Covering a molecule with small reduced density matrices: 11 electrons in 8 orbitals of the radical [CH]=CCl

The radical C₂H₂Cl (SMILES [CH]=CCl, with its heavy atoms numbered from the left). It lies in the xy plane. Bond lengths in Å: C2–Cl 1.82; C1–H4 1.06. We keep 11 electrons in 8 localized ROHF/def2-SVP orbitals of the doublet, and freeze the other 20. Filled in the mean field: 1 = s(Cl), 2 = σ(C1–H4), 3 = σ(C2–Cl), 4 = p(Cl), 5 = pz(Cl). Half filled: 6 = sp(C1). Empty: 7 = σ*(C2–Cl), 8 = σ*(C1–H4).

H = Σ h_pq E_pq + ½ Σ (pq|rs)(E_pq E_rs − δ_qr E_ps), where E_pq = a_p†a_q + b_p†b_q, and a and b annihilate up and down electrons. Our bounds are for this finite model, defined by these rounded integrals, with h_pq = h_qp, (pq|rs) = (qp|rs) = (rs|pq) and all others zero. Repulsion integrals under 12 were replaced by their mean field. All energies are in millihartree.
h11 = −4699, h22 = −3361, h33 = −4478, h44 = −4200, h55 = −4186, h66 = −3009, h77 = −3550, h88 = −2379, h12 = 1, h13 = −300, h14 = 23, h16 = −59, h17 = 154, h24 = 2, h26 = −17, h27 = 15, h28 = −220, h34 = 2, h36 = −210, h37 = 331, h46 = 70, h67 = 265, h68 = 8, h78 = −76
(11|11) = 611, (11|22) = 158, (11|33) = 401, (11|44) = 521, (11|55) = 518, (11|66) = 187, (11|77) = 375, (11|88) = 157, (22|22) = 710, (22|33) = 222, (22|44) = 173, (22|55) = 171, (22|66) = 464, (22|77) = 247, (22|88) = 654, (33|33) = 602, (33|44) = 425, (33|55) = 425, (33|66) = 270, (33|77) = 528, (33|88) = 222, (44|44) = 529, (44|55) = 469, (44|66) = 200, (44|77) = 378, (44|88) = 171, (55|55) = 525, (55|66) = 199, (55|77) = 378, (55|88) = 170, (66|66) = 547, (66|77) = 300, (66|88) = 450, (77|77) = 533, (77|88) = 246, (88|88) = 663
(13|13) = 30, (14|14) = 105, (15|15) = 104, (17|17) = 42, (26|26) = 44, (28|28) = 149, (34|34) = 28, (35|35) = 29, (36|36) = 22, (37|37) = 129, (45|45) = 29, (47|47) = 17, (57|57) = 16, (67|67) = 32, (68|68) = 30
(11|13) = −12, (11|16) = −26, (11|17) = 29, (11|36) = 55, (11|37) = −100, (11|46) = −19, (11|67) = −60, (22|14) = −12, (22|16) = 17, (22|17) = −13, (22|26) = −19, (22|27) = −15, (22|28) = 22, (22|36) = −41, (22|37) = 26, (22|67) = 70, (22|68) = 24, (33|13) = 50, (33|16) = 15, (33|17) = −62, (33|28) = 29, (33|36) = 44, (33|37) = 24, (33|67) = −52, (33|68) = −19, (44|13) = 24, (44|17) = −16, (44|28) = 13, (44|36) = 50, (44|37) = −81, (44|46) = −17, (44|67) = −53, (55|13) = 24, (55|17) = −16, (55|28) = 14, (55|36) = 50, (55|37) = −79, (55|46) = −14, (55|67) = −53, (66|16) = 21, (66|17) = −17, (66|26) = 36, (66|28) = 97, (66|36) = −52, (66|37) = 34, (66|46) = 14, (66|67) = 73, (77|13) = 23, (77|17) = −45, (77|28) = 39, (77|36) = 19, (77|37) = 71, (77|67) = −37, (77|68) = −20, (88|16) = 16, (88|17) = −13, (88|26) = −25, (88|27) = −14, (88|36) = −40, (88|37) = 27, (88|67) = 65, (88|68) = 20
(13|16) = 12, (13|17) = −32, (13|37) = −13, (14|34) = 25, (14|47) = −18, (15|35) = 25, (15|57) = −17, (16|17) = −15, (26|27) = 14, (26|28) = 21, (26|68) = 18, (28|36) = −13, (28|67) = 20, (28|68) = −25, (34|47) = −19, (35|57) = −18, (36|37) = −29, (36|67) = −21, (37|67) = 13

We want to raise a lower bound on the energy E of the lowest doublet by treating small clusters of orbitals exactly. Which clusters should they be, and how much does it matter that they agree where they overlap? The variational 2-RDM (two-electron reduced density matrix) lower bound, or bootstrap, is a semidefinite program. Its unknowns are the one- and two-body moments (expectation values), and it minimizes ⟨H⟩ under conditions that the true state meets. The moments that it finds, the minimizer, need not be those of any state. They can be taken real, and averaged over spin rotations and the changes of orbitals' signs that leave H unchanged. For an open shell, averaging over rotations makes the program smaller but the bound weaker. We start with the sum rules ⟨N⟩ = 11, ⟨E_pq N⟩ = 11⟨E_pq⟩ and ⟨S²⟩ = ¾, and with ⟨O†O⟩ ≥ 0 for every O that removes two electrons (the P condition), adds two (Q) or moves one (G). At each step we try several further conditions, and keep the cheapest that gains at least nine tenths as much as the best.

For orbital 1, say, n1 = E11, m1 = 2 − n1, q1 = n1 − 1, S1 is its spin, and s1 and d1 project on single and double occupation. A configuration lists the number of electrons in each orbital. The upper bound comes from a truncated configuration-interaction (CI) trial state, here CISD (up to two electrons moved from 22222100), at −26053.231. Its main configurations, with their weights rounded down, are 22222100 97.9%, 22022120 0.84%, 20222102 0.60%, 22122110 0.20%, 21222101 0.08%, 22022210 0.07%. We build several such states with the help of full CI, which is affordable here, and pick one with a small error. Full CI also guides the search, by showing how much is left to gain. Numbers are computed in floating point unless they are called proved. Proved bounds are rounded outwards. Unproved energies and gains can be off by 1 in their last digit, as we round them so that they add up. Working uses the printed numbers, an expectation value given without working uses the unrounded moments, and a 0 may be a small number rounded.

Step 1. P, Q and G give −26056.712, which leaves a gap of 3.481. We show a few of the moments, rounded, in units of 10⁻⁴. We mostly pick ones that differ a lot from the trial state's, or that a test below depends on.
moment | meaning | trial state | minimizer
d7 | σ*(C2–Cl) doubly occupied | 96 | 118
m3n8 | holes in σ(C2–Cl) times electrons in σ*(C1–H4) | 2 | 77
n7n8 | electrons in σ*(C2–Cl) times electrons in σ*(C1–H4) | 3 | 94
S3·S7 | spin correlation of σ(C2–Cl) and σ*(C2–Cl) | 4 | 6
S6·S7 | spin correlation of sp(C1) and σ*(C2–Cl) | −15 | −27
E82 | an electron from σ(C1–H4) to σ*(C1–H4) | −65 | −72
E82² | a pair from σ(C1–H4) to σ*(C1–H4) | −1539 | −1640
Against the trial state, the minimizer changes the terms of H that move no electrons by +5.24. Among the others, it saves most on moving a pair from σ(C1–H4) to σ*(C1–H4) (−1.49), then an electron from σ(C1–H4) to σ*(C1–H4) (−1.47), then a pair from σ(C2–Cl) to σ*(C2–Cl) (−1.40).

Erdahl's T1 condition is ⟨O†O + OO†⟩ ≥ 0 for any sum O of products of three annihilators. The three-body terms cancel. T2 is like T1, but for products of a creator followed by two annihilators. The negative eigenvalues of the whole T1 matrix, over spin orbitals, add up to −454 in those units, with most weight on products of the orbitals 268 (21%), 367 (19%), 238 (8%) and 237 (7%). Those of T2 add up to −2118, led by 6†28 (7%), 8†68 (6%), 2†26 (6%) and 7†67 (6%).

To find the numbered tests, we scan thousands of simple inequalities at the minimizer, and pick a few that it breaks, favouring short ones with a large estimated gain.

(1) An odd number of electrons in sp(C1) leaves a net spin. With Y = q6 and T = S6 + 2 S7, Y + 2Tz is odd, so its square is at least 1, and averaging over rotations gives 3Y² + 4T² ≥ 3.
⟨Y²⟩ = ⟨1 − s6⟩ = 10000 − 9970 = 30
⟨T²⟩ = ⟨¾ s6 + 3 s7 + 4 S6·S7⟩ = ¾(9970) + 3(12) + 4(−27) = 7405.5
⟨3Y² + 4T² − 3⟩ = 3(30) + 4(7405.5) − 30000 = −288, which is impossible. The trial state gives 190.

(2) The spin of σ(C2–Cl) can couple to σ*(C2–Cl) only while that holds one electron, and S3·S7 is −¾ in a singlet and ¼ in a triplet. So S3·S7 ≤ ¼ s7.
⟨¼ s7 − S3·S7⟩ = ¼(12) − 6 = −3, which is impossible. The trial state gives 4.6.

We can ask that a few orbitals have a positive reduced density matrix, with only the electron numbers and spins that the other orbitals can complete. Its higher moments are new unknowns, shared with any other condition on those orbitals.
A condition's cost is its number of Lagrange multipliers: one for an equation or inequality, and r(r + 1)/2 for each spin block with r rows, which makes 6304 for P, Q and G. Its least eigenvalue is that of its matrix at the current minimizer, in the moments' units, with a row for each distinct product of operators. Its gain is the rise in the bound when we add it and solve again. A density matrix has a row for each allowed state. Higher moments are chosen to make the least eigenvalue as large as possible, even where kept conditions share them.
We rank the small sets of orbitals by an estimate of their gain, and try the leading ones and a few others.
condition | cost | least eigenvalue | gain
density matrix of {3,7} | 15 | −2.2 | 0.080
density matrix of {6,7} | 15 | −3.3 | 0.040
density matrix of {1,3,5} | 104 | 0 | 0.000
density matrix of {2,6,7} | 104 | −1.6 | 0.225
density matrix of {2,6,8} | 104 | −4.0 | 1.610
density matrix of {3,6,7} | 104 | −3.3 | 0.378
We keep the density matrix of {2,6,8}, and the gap falls to 1.871.

T2′ extends T2 by letting each of its two squares add its own single annihilators, on any of the same orbitals, to O. Braces limit O to some orbitals. Doublet or quartet limits O to that spin. Three-positivity is ⟨O†O⟩ ≥ 0 for every O with terms of degree one and three, with the three-body moments as new unknowns.
How much of that density matrix was needed? Each of these follows from it, and is tried in its place.
condition | cost | least eigenvalue | gain | part of its gain
T1 on {2,6,8} | 37 | −39 | 1.081 | 67%
quartet T2 on {2,6,8} | 45 | −18 | 0.776 | 48%
density matrices of {2,6}, {2,8} and {6,8} | 45 | −2.3 | 0.012 | 1%
T2′ on {2,6,8} | 606 | −52 | 1.487 | 92%
T1 on {2,6,8} plus T2′ on {2,6,8} | 643 | – | 1.496 | 93%
three-positivity on {2,6,8} | 1094 | −40 | 1.598 | 99%

Step 2.
moment | meaning | trial state | minimizer
d7 | σ*(C2–Cl) doubly occupied | 96 | 116
m2n7 | holes in σ(C1–H4) times electrons in σ*(C2–Cl) | 5 | 105
n7n8 | electrons in σ*(C2–Cl) times electrons in σ*(C1–H4) | 3 | 113
S6·S7 | spin correlation of sp(C1) and σ*(C2–Cl) | −15 | −37
E73² | a pair from σ(C2–Cl) to σ*(C2–Cl) | −1816 | −1907

(3) W = S6·S7 − 3 S3·S7 vanishes unless σ*(C2–Cl) has an unpaired electron. If only orbital 6 has one too, W ≥ −¾, and if only 3 has, W ≥ −¾. If both have, W is −½ in the quartet and ½ ± ½√13 in the doublets. So, rounding down, W ≥ −(11/8) s7.
⟨(11/8) s7 + S6·S7 − 3 S3·S7⟩ = (11/8)(19) + (−37) − 3(7) ≈ −32, which is impossible. The trial state gives 21.1.

An independent density matrix keeps its higher moments to itself, which matters only if it has two or more orbitals in common with another.
condition | cost | least eigenvalue | gain if independent | gain
density matrix of {2,6,7} | 104 | −2.6 | 0.126 | 0.137
density matrix of {3,6,7} | 104 | −2.8 | – | 0.348
density matrix of {4,5,8} | 104 | 0 | – | 0.000
density matrix of {6,7,8} | 104 | −2.4 | 0.201 | 0.208
We keep the density matrix of {3,6,7}, and the gap falls to 1.523.

Step 3.
moment | meaning | trial state | minimizer
m2n7 | holes in σ(C1–H4) times electrons in σ*(C2–Cl) | 5 | 109
m3n8 | holes in σ(C2–Cl) times electrons in σ*(C1–H4) | 2 | 100
n7n8 | electrons in σ*(C2–Cl) times electrons in σ*(C1–H4) | 3 | 112
E73² | a pair from σ(C2–Cl) to σ*(C2–Cl) | −1816 | −1878
E82² | a pair from σ(C1–H4) to σ*(C1–H4) | −1539 | −1594

The negative eigenvalues of T1 add up to −390, led by 268 (17%), 367 (16%), 278 (10%) and 378 (10%). Those of T2 add up to −1755, led by 8†68 (5%), 6†28 (5%), 7†67 (5%) and 6†37 (5%).

condition | cost | least eigenvalue | gain if independent | gain
density matrix of {2,6,7} | 104 | −2.4 | 0.070 | 0.103
density matrix of {2,7,8} | 104 | −1.3 | 0.178 | 0.292
density matrix of {3,6,8} | 104 | −1.5 | 0.014 | 0.037
density matrix of {6,7,8} | 104 | −2.4 | 0.147 | 0.171
We keep the density matrix of {2,7,8}, and the gap falls to 1.231.

Step 4.
moment | meaning | trial state | minimizer
m2m3 | holes in σ(C1–H4) times holes in σ(C2–Cl) | 1 | 40
m2n7 | holes in σ(C1–H4) times electrons in σ*(C2–Cl) | 5 | 50
m2n8 | holes in σ(C1–H4) times electrons in σ*(C1–H4) | 265 | 292
n7n8 | electrons in σ*(C2–Cl) times electrons in σ*(C1–H4) | 3 | 50
E73² | a pair from σ(C2–Cl) to σ*(C2–Cl) | −1816 | −1871
Against the trial state, the minimizer changes the terms of H that move no electrons by +2.84. Among the others, it saves most on moving a pair from σ(C2–Cl) to σ*(C2–Cl) (−0.71), then a pair from σ(C1–H4) to σ*(C1–H4) (−0.58), then two electrons from σ(C1–H4) and sp(C1) to σ*(C2–Cl) and σ*(C1–H4) (−0.48).

(4) This tests the spins and occupations of σ(C1–H4), σ(C2–Cl) and σ*(C1–H4) with the T2 operators u = E32a8 and v = E38a2, writing (u,v) for ⟨u†v + vu†⟩.
(u,u) = ⟨m2 − ½ m2m3 − ½ m2n8 + ½ m3n8 − 2 S2·S3⟩ = 158 − ½(40) − ½(292) + ½(42) − 2(5) = 3
(v,v) = ⟨m2 − ½ m2m3 − ½ m2n8 + ½ m3n8 − 2 S3·S8⟩ = 158 − ½(40) − ½(292) + ½(42) − 2(7) = −1, which is already impossible
(u,v) = ⟨−½ m2 + ¼ m2m3 + ¼ m2n8 − ¼ m3n8 + S2·S3 − S2·S8 + S3·S8⟩ = −½(158) + ¼(40) + ¼(292) − ¼(42) + 5 − (−2) + 7 = 7.5
For O = u − v, (O,O) = 3 + (−1) − 2(7.5) = −13, which is impossible. The trial state gives 32.

condition | cost | least eigenvalue | gain if independent | gain
density matrix of {2,3,8} | 104 | −0.60 | 0.013 | 0.013
density matrix of {2,6,7} | 104 | −1.8 | 0.053 | 0.092
density matrix of {3,6,8} | 104 | −1.2 | 0.012 | 0.031
density matrix of {4,5,6} | 104 | −0.02 | – | 0.001
density matrix of {6,7,8} | 104 | −1.0 | 0.025 | 0.051
We keep the density matrix of {2,6,7}, and the gap falls to 1.139.

In one more step we solve with 5 conditions, but the one that we would keep narrows the gap by only 3%. We stop without it.

These four additions cost 416. Leaving out each addition in turn would lose 1.521, 0.317, 0.281 and 0.092. For comparison, P, Q and G would leave 0.948 with all of T1 at a cost of 15792, or 0.350 with all of T2′ at a cost of 164856.

For the member of the multiplet with Sz = S, which S₊ annihilates, instead of the average over rotations, P, Q and G alone would cost 18200 and leave an energy gap of 0.993.

For the conditions that we kept, the Lagrange multipliers write H as a constant plus terms with nonnegative expectation values (a sum-of-squares certificate, too long to print). Rounding them and the trial state, checking in exact arithmetic and rounding the result outwards proves −26054.370 ≤ E ≤ −26053.231.
Evaluating the certificate in the trial state shows where the remaining gap is, rounded so as to add up: 0.044 in P, 0.195 in Q, 0.604 in G, 0.038 in the density matrix of {2,6,8}, 0.104 in the density matrix of {3,6,7}, 0.088 in the density matrix of {2,7,8} and 0.066 in the density matrix of {2,6,7}. Full CI gives −26053.538, so 0.307 of the gap is the trial state's own error.